O(8) quantum rotors on the triangular lattice

Each site of the infinite triangular lattice has a unit vector n with 8 components, whose squared angular momentum L² has levels l(l + 6). A site has 6 neighbours.
H = ½ Σ L_i² − 30 Σ_⟨ij⟩ n_i·n_j.
Bound the ground-state energy per site, e.

Bounds are rounded outwards (lower ones down, upper ones up). Gaps come from the printed bounds.

Write the coupling as −90n·γn, where the matrix γ has 1/6 on bonds. Then −1 ≤ γ ≤ 1, and dropping L² gives e ≥ −90. Next give each bond the share |γ_ij| of its ends' kinetic energy. Its ground state is rotation invariant, and there it is |γ_ij| times the pendulum L² − 180 cos θ, with cos θ = n_i·n_j, which is tridiagonal on the zonal harmonics C_l, since cos θ C_l = ((l + 6)C_(l+1) + l C_(l−1))/(2l + 6). Its off-diagonal entries are negative, so putting any positive numbers in place of the C_l bounds it by the least ratio of a row's value to its C_l. Successive ratios C_l/C_(l−1) = 0.677, 0.607, 0.545, 0.491, 0.443, 0.402, 0.37, 0.364, 0.468, 1, 1, … give at least −121.86. The shares add up to ½ per site, so e ≥ −60.930.

Completing a square gives L_i² ≥ div F_i − F_i² for any tangent field F_i. For a matrix B = b(γ), let F_i be the part of (Bn)_i tangent to the sphere, and s = n_i·(Bn)_i. Then L_i² ≥ 7(B_ii − s) + s² − (Bn)_i², and s² − 7s ≥ −49/4. What is left of H is a quadratic form in unit vectors, which its extreme eigenvalue bounds, so
e ≥ (7/2) tr b − 49/8 − ½ max(b² + 180γ),
with the trace taken per site and the maximum over −1 ≤ γ ≤ 1. Closed walks give tr γ² = 6/6² = 1/6, tr γ³ = 12/6³ = 1/18, tr γ⁴ = 90/6⁴, tr γ⁵ = 360/6⁵ and tr γ⁶ = 2040/6⁶, while tr γ = 0.
b = 10.5 − 8.57γ has tr b = 10.5 and b² + 180γ = 110.25 + 0.03γ + 73.4449γ² ≤ 183.725, so e ≥ −61.238.
b = 13.33 − 7.84γ − 4.89γ² has tr b = 12.515 and b² + 180γ = 177.6889 − 29.0144γ − 68.9018γ² + 76.6752γ³ + 23.9121γ⁴ ≤ 180.36, so e ≥ −52.503.
b = 13.42 − 6.94γ − 3.67γ² − 2.28γ³ has tr b ≈ 12.68167 and b² + 180γ = 180.0964 − 6.2696γ − 50.3392γ² − 10.2556γ³ + 45.1153γ⁴ + 16.7352γ⁵ + 5.1984γ⁶ ≤ 180.295, so e ≥ −51.887.
The spherical model's b = √(180 − 180γ) has tr b ≥ 12.98344 by Gauss quadrature, so e ≥ −50.683, which is the spin-wave energy less 49/8, but for rounding and the error of that quadrature.

From above, independent rotors with |ψ|² = exp(κ cos θ) have ⟨cos θ⟩ = m(κ) = I₄(κ)/I₃(κ) and energy (7/8)κm − 90m². At κ = 24, m = 0.862066 and e ≤ −48.780. If |ψ|² is the distribution of the directions of correlated Gaussian vectors, the bound is only −46.293.

The table collects the lower bounds, by the degree of b. Gaps to −48.780 are relative to the best trial state's zero-point energy, −48.780 + 90 = 41.220.
method | e ≥ | gap | seconds
single bonds | −60.930 | 29% | –
degree 1 | −61.238 | 30% | 0.007
degree 2 | −52.503 | 9.0% | 0.008
degree 3 | −51.887 | 7.5% | 0.009
degree 5 | −51.029 | 5.5% | 0.03
degree 8 | −50.771 | 4.8% | 0.1
square root | −50.683 | 4.6% | 0.1
So −50.683 ≤ e ≤ −48.780. Second-order perturbation theory gives −(3 × 900)/56 ≈ −48.214, above a trial state. Spin waves give −90 + 7/2 × 12.984 ≈ −44.56, above a trial state.

With the coupling scaled, and the better lower bound's gap relative to the size of the upper bound:
factor | e ≥ (bonds) | e ≥ (square root) | e ≤ | state | gap
1/8 | −3.42 | −1.31 | −0.92 | Gaussian | 42%
1/4 | −9.91 | −5.91 | −4.85 | product | 22%
1/2 | −25.61 | −19.00 | −17.56 | product | 8.2%
2 | −137.31 | −121.87 | −119.31 | product | 2.1%
4 | −297.87 | −275.25 | −271.79 | product | 1.3%
16 | −1311.90 | −1264.36 | −1257.71 | product | 0.53%